Bounds on Li₂H₂⁶⁺ (60° rhombus, R = 1.25 bohr) carried over from other molecules

Two electrons move in the continuum around fixed nuclei: H(1), Li(1), H(2) and Li(2) go round a rhombus of side R, whose angle at H(1) is 60°, where R = 1.25. In atomic units Ĥ = h₁ + h₂ + 1/r₁₂, with h = −∇²/2 − 1/r_H(1) − 3/r_Li(1) − 1/r_H(2) − 3/r_Li(2). Energies omit the nuclear repulsion, 4·3/1.25 + 9/1.25 + 1/2.165 ≈ 17.262. The point group is D2h, with H(1) at (1.08, 0, 0), Li(1) at (0, 0.63, 0), H(2) at (−1.08, 0, 0) and Li(2) at (0, −0.63, 0). How well do certified results for other charges and sizes bound the energy E of its lowest singlet and triplet, with no new integral?

Bounds are rounded outwards (lower ones down, upper ones up), with L/κ and its weighted sum rounded down and the cost of missing charge up. Percentages come from the printed numbers.

Let another molecule have the certified lower bound L, and fit on some of these centres when enlarged κ times. Scaling gives κT − ΣZ/r + 1/r₁₂ ≥ L/κ with its charges Z, where T is the kinetic energy. Averaging over equivalent placings shares those charges out. From a library of solved molecules of comparable charge and size, a linear program picks some, with weights w that use no more repulsion than Ĥ has (Σw ≤ 1), and leave a share t = 1 − Σwκ ≥ 0 of T. If charges totalling z are missing once w is rounded down, they and tT are bounded like a hydrogenic atom, which costs z²/t for singlets and 5z²/(8t) for triplets. Then E is at least Σ wL/κ less that cost. Each row names a molecule, its charges and the centres that it is put on, and κ is the first two centres' distance here over that in the molecule (rounded up if irrational).

singlets of diatomics | L | κ | Z at H(1) | Z at Li(1) | L/κ | w
Li₂⁴⁺ (3, 3) on H(1), H(2) | −10.670 | 2.165064/3 ≈ 0.72169 | 3 | 0 | −14.785 | 0.267
B₂⁸⁺ (5, 5) on Li(1), Li(2) | −34.558 | 1.25/1 = 1.25 | 0 | 5 | −27.647 | 0.6
C₂¹⁰⁺ (6, 6) on H(1), H(2) | −44.857 | 2.165064/1.25 ≈ 1.73206 | 6 | 0 | −25.899 | 0.032
weighted sum |  | 0.99811715 | 0.993 | 3 | −21.3646 | 0.899

With z = 2·0.007 and t = 0.00188285, E ≥ −21.3646 − 0.1041 = −21.4687.

singlets of up to three centres | L | κ | Z at H(1) | Z at Li(1) | L/κ | w
Li₂He⁶⁺ (3, 3, 2) on Li(1), Li(2), H(1) | −15.419 | 1.25/1.5 = 5/6 | 1 | 3 | −18.503 | 0.6
Li₂He⁶⁺ (3, 3, 2) on Li(1), Li(2), H(1) | −19.436 | 1.25/1 = 1.25 | 1 | 3 | −15.549 | 0.4
weighted sum |  | 1 | 1 | 3 | −17.3214 | 1

No charge is missing, so E ≥ −17.3214.

singlets of up to four centres | L | κ | Z at H(1) | Z at Li(1) | L/κ | w
Li₂⁴⁺ (3, 3) on Li(1), Li(2) | −13.512 | 1.25/1.25 = 1 | 0 | 3 | −13.512 | 1/11
Be₂⁶⁺ (4, 4) on Li(1), Li(2) | −23.854 | 1.25/1 = 1.25 | 0 | 4 | −19.084 | 3/11
He₄⁶⁺ (2, 2, 2, 2) on H(1), Li(1), H(2), Li(2) | −10.002 | 1.25/2 = 0.625 | 2 | 2 | −16.004 | 5/11
Be₂H⁷⁺ (4, 4, 1) on Li(1), Li(2), H(1) | −29.012 | 1.25/0.8 = 1.5625 | 0.5 | 4 | −18.568 | 2/11
weighted sum |  | 1 | 1 | 3 | −17.0837 | 1

No charge is missing, so E ≥ −17.0837. From above, the library's best singlet trial function for this shape, that of He₂H₂⁴⁺ (1, 2, 1, 2) on H(1), Li(1), H(2), Li(2), with κ = 5/6, has T ≤ 3.462, 1/r₁₂ ≤ 0.888 and Σ1/r ≥ 1.462 at H(1)/H(2) and 2.650 at Li(1)/Li(2), so E ≤ 3.462/(5/6)² + (0.888 − 2·1.462 − 6·2.650)/(5/6) ≤ −16.537.

triplets of diatomics | L | κ | Z at H(1) | Z at Li(1) | L/κ | w
Li₂⁴⁺ (3, 3) on H(1), H(2) | −10.670 | 2.165064/3 ≈ 0.72169 | 3 | 0 | −14.785 | 0.333
BeLi⁵⁺ (4, 3) on Li(1), Li(2) | −17.246 | 1.25/1.25 = 1 | 0 | 3.5 | −17.246 | 0.075
B₂⁸⁺ (5, 5) on Li(1), Li(2) | −34.001 | 1.25/1 = 1.25 | 0 | 5 | −27.201 | 0.547
weighted sum |  | 0.99907277 | 0.999 | 2.9975 | −21.0959 | 0.955

With z = 2·0.001 + 2·0.0025 and t = 0.00092723, E ≥ −21.0959 − 0.0331 = −21.1290.

triplets of up to three centres | L | κ | Z at H(1) | Z at Li(1) | L/κ | w
Be₂⁶⁺ (4, 4) on Li(1), Li(2) | −22.842 | 1.25/1 = 1.25 | 0 | 4 | −18.274 | 2/15
He₃⁴⁺ (2, 2, 2) on H(1), Li(1), Li(2) | −7.643 | 1.25/2 = 0.625 | 1 | 2 | −12.229 | 0.4
Li₂He⁶⁺ (3, 3, 2) on Li(1), Li(2), H(1) | −15.049 | 1.25/1.5 = 5/6 | 1 | 3 | −18.059 | 0.2
Be₂Li⁹⁺ (4, 4, 3) on Li(1), Li(2), H(1) | −32.043 | 1.25/0.8 = 1.5625 | 1.5 | 4 | −20.508 | 4/15
weighted sum |  | 1 | 1 | 3 | −16.4088 | 1

No charge is missing, so E ≥ −16.4088.

triplets of up to four centres | L | κ | Z at H(1) | Z at Li(1) | L/κ | w
Li₂⁴⁺ (3, 3) on Li(1), Li(2) | −12.860 | 1.25/1.25 = 1 | 0 | 3 | −12.860 | 0.25
Be₂⁶⁺ (4, 4) on Li(1), Li(2) | −22.842 | 1.25/1 = 1.25 | 0 | 4 | −18.274 | 0.15
NC¹¹⁺ (7, 6) on Li(1), Li(2) | −64.974 | 1.25/0.5 = 2.5 | 0 | 6.5 | −25.990 | 0.1
He₄⁶⁺ (2, 2, 2, 2) on H(1), Li(1), H(2), Li(2) | −9.590 | 1.25/2 = 0.625 | 2 | 2 | −15.344 | 0.5
weighted sum |  | 1 | 1 | 3 | −16.2271 | 1

No charge is missing, so E ≥ −16.2271. From above, the library's best triplet trial function for this shape, that of He₂H₂⁴⁺ (1, 2, 1, 2) on H(1), Li(1), H(2), Li(2), with κ = 5/6, has T ≤ 4.760, 1/r₁₂ ≤ 0.647 and Σ1/r ≥ 1.361 at H(1)/H(2) and 2.793 at Li(1)/Li(2), so E ≤ 4.760/(5/6)² + (0.647 − 2·1.361 − 6·2.793)/(5/6) ≤ −15.745.

Solving this system directly shows the losses. In brackets is each bound's distance from the direct upper bound, relative to the ionization energy (the ion's ground energy, from a separate trial function, less this level's upper bound: −9.070 + 16.870 = 7.800 for ¹Ag, −9.070 + 16.093 = 7.023 for ³B₂u):

spin | direct enclosure | direct, without electron repulsion | carried lower bounds | carried upper bound
singlet | [−16.8705721, −16.8704934] | −18.142 (16%) | −21.4687 (59%), −17.3214 (5.8%), −17.0837 (2.7%) | −16.537 (4.3%)
triplet | [−16.0935884, −16.0935605] | −16.926 (12%) | −21.1290 (72%), −16.4088 (4.5%), −16.2271 (1.9%) | −15.745 (5.0%)

The carried bounds alone put the triplet at least 0.3099 above the singlet.